Eight strictly correlated electrons in a harmonic dot

In the continuous plane, eight electrons have the angle-averaged density ρ of oscillator orbitals of unit length. By radial nodes and angular momentum, the occupations are 2 in (0, 0), 4 in (0, 1) and 2 in (1, 0). Pairs at distance d repel with w = 1/d. V is the least mean repulsion of any plan, a joint distribution of the 8 positions with density ρ.

Bounds on V and on integrals are rounded outwards (lower ones down, upper ones up), and percentages come from the printed numbers unless stated otherwise. The tangent's constant term is rounded down.

For a closed-form bound, project each position stereographically to a unit vector X in three dimensions, with r = 1.1 on the equator. Then 1/d = cc′/|X − X′| for c² = 2.2/(1.21 + r²). By its tangent in |X − X′|² near 1.5², 1/|X − X′| is at least 0.7037 + 0.2963 X·X′. The pair sums are squares of Σc and ΣcX less self-terms, and a mean square is at least the squared mean. With ∫ρc ≥ 7.291, ∫ρc² ≤ 7.047 and |∫ρcX| ≥ 0.59, this gives V ≥ ½[0.7037(7.291² − 7.047) + 0.2963(0.59² − 7.047)] ≥ 15.2.

Upper bounds. The mean number N(r) within r is 1, 2, … at r = 0.533, 0.800, 1.03, 1.25, 1.47, 1.70, 2.01. Cut ρ into 1600 thin annuli of equal weight, deal them into 200 equally likely configurations, optimize each one's angles and rotate it at random. Placing electrons at N(r) = t, 1 + t, 2 + t, … for 0 < t < 1 gives V ≤ 16.4750, the zigzag t, 2 − t, 2 + t, 4 − t, 4 + t, … gives 16.3880, and annealing the deal gives 16.3700 (4 s).

Lower bounds. Suppose w ≥ g = u(r) + u(r′) + Σ_{l≤L} K_l(r, r′) cos lθ at all radii and mutual angles θ, where each kernel K_l is positive semidefinite. Summed over all pairs and self-pairs, its term is a sum of squared multipole moments, which average at least those of ρ (zero for l > 0). So V ≥ 7∫ρu + ½∬ρρK₀ − ½Σ∫ρK_l(r, r). A semidefinite program finds g in 18 radial splines, and interval arithmetic checks it everywhere, lowering it slightly where needed. Gaps to the best plan are relative to its repulsion:
L | unknowns | V ≥ | gap | time | g at r = r′ = 1.3
0 | 171 | 12.3538 | 25% | 5 s | 0.385
1 | 342 | 15.2767 | 6.7% | 10 s | 0.538 + 0.210 cos θ
2 | 513 | 16.0989 | 1.7% | 9 s | 0.624 + 0.329 cos θ + 0.090 cos 2θ
3 | 684 | 16.3205 | 0.30% | 12 s | 0.675 + 0.405 cos θ + 0.144 cos 2θ + 0.039 cos 3θ
4 | 855 | 16.3488 | 0.13% | 15 s | 0.699 + 0.441 cos θ + 0.172 cos 2θ + 0.058 cos 3θ + 0.013 cos 4θ
6 | 1197 | 16.3491 | 0.13% | 16 s | 0.699 + 0.441 cos θ + 0.173 cos 2θ + 0.059 cos 3θ + 0.013 cos 4θ
Terms of g under 0.0005 in size are left out.

So 16.3491 ≤ V ≤ 16.3700. What follows is uncertified. In the best plan, multipole fluctuations account for 7% of the unrounded gap (l = 0), 18% (l = 1), 7% (l = 2) and 4% (l = 3). The rest is any other l, w − g on the plan's pairs, and discretization.

The bound's derivative approximates the Kantorovich potential v = δV/δρ; a trap −v would balance the repulsion. The last three columns are averages over the best plan, for an electron at r and for the count within r:
r | N(r) | ρ | v − v(2.5) | r² × outward force | distance to nearest neighbour | count's variance
0.23 | 0.21 | 1.2 | 3.51 | 0.04 | 1.0 | 0.16
0.4 | 0.59 | 1.1 | 3.35 | 0.17 | 1.0 | 0.24
0.63 | 1.34 | 0.92 | 3.05 | 0.63 | 1.0 | 0.22
0.83 | 2.12 | 0.79 | 2.71 | 1.28 | 1.0 | 0.36
1 | 2.85 | 0.70 | 2.38 | 1.95 | 1.1 | 0.15
1.2 | 3.76 | 0.61 | 1.99 | 2.80 | 1.2 | 0.41
1.3 | 4.22 | 0.57 | 1.79 | 3.32 | 1.2 | 0.38
1.5 | 5.14 | 0.47 | 1.41 | 4.19 | 1.2 | 0.96
1.7 | 5.98 | 0.37 | 1.06 | 4.82 | 1.3 | 0.23
1.9 | 6.69 | 0.26 | 0.747 | 5.33 | 1.4 | 0.37
2.2 | 7.41 | 0.13 | 0.338 | 5.88 | 1.6 | 0.42
2.5 | 7.79 | 0.050 | 0 | 6.26 | 1.8 | 0.20

How closely the rounded series for g follow w at r = r′ = 1.3 (rounded and not yet lowered, they can slightly exceed it):
θ | w | L = 1 | L = 2 | L = 4 | L = 6
15° | 2.947 | 0.741 | 1.020 | 1.321 | 1.323
30° | 1.486 | 0.720 | 0.954 | 1.160 | 1.161
45° | 1.005 | 0.686 | 0.857 | 0.957 | 0.956
60° | 0.769 | 0.643 | 0.744 | 0.769 | 0.768
75° | 0.632 | 0.592 | 0.631 | 0.630 | 0.628
90° | 0.544 | 0.538 | 0.534 | 0.540 | 0.539
105° | 0.485 | 0.484 | 0.461 | 0.483 | 0.483
120° | 0.444 | 0.433 | 0.415 | 0.444 | 0.445
150° | 0.398 | 0.356 | 0.384 | 0.397 | 0.397
180° | 0.385 | 0.328 | 0.385 | 0.385 | 0.385

Each program's dual is a relaxed pair distribution. In any plan 8 + 2⟨Σ_{i<j} cos lθ⟩ is a mean square, but these distributions need to keep it nonnegative only for l ≤ L:
l | L = 1 | L = 2 | L = 4 | L = 6 | plan
1 | 0.4 | 0.1 | 0.1 | 0.1 | 0.04
2 | −42 | 2.0 | 1.4 | 1.5 | 1.6
3 | 28 | −30 | 3 | 3 | 1.9
4 | 45 | 32 | 0.6 | 0.5 | 0.7
5 | −19 | 7 | 8 | 10 | 7
6 | −15 | 27 | 24 | 25 | 20

Some of the plan's configurations, as radii and angles from the outermost, with their repulsion before rounding:
2.8 at 0°, 1.4 at 180°, 1.3 at 298°, 1.3 at 62°, 1.2 at 121°, 1.2 at 239°, 0.79 at 0°, 0.16 at 180°: repulsion 16.5
2.4 at 0°, 2.0 at 79°, 1.4 at 249°, 1.4 at 183°, 1.1 at 313°, 0.92 at 122°, 0.75 at 32°, 0.28 at 230°: repulsion 16.3
2.1 at 0°, 1.9 at 75°, 1.6 at 246°, 1.5 at 180°, 1.1 at 308°, 0.91 at 121°, 0.66 at 29°, 0.37 at 225°: repulsion 16.4
2.0 at 0°, 1.8 at 72°, 1.7 at 246°, 1.6 at 178°, 1.1 at 306°, 0.92 at 122°, 0.59 at 28°, 0.44 at 221°: repulsion 16.5
2.0 at 0°, 1.8 at 121°, 1.7 at 289°, 1.6 at 190°, 1.2 at 60°, 0.78 at 242°, 0.58 at 344°, 0.50 at 135°: repulsion 16.5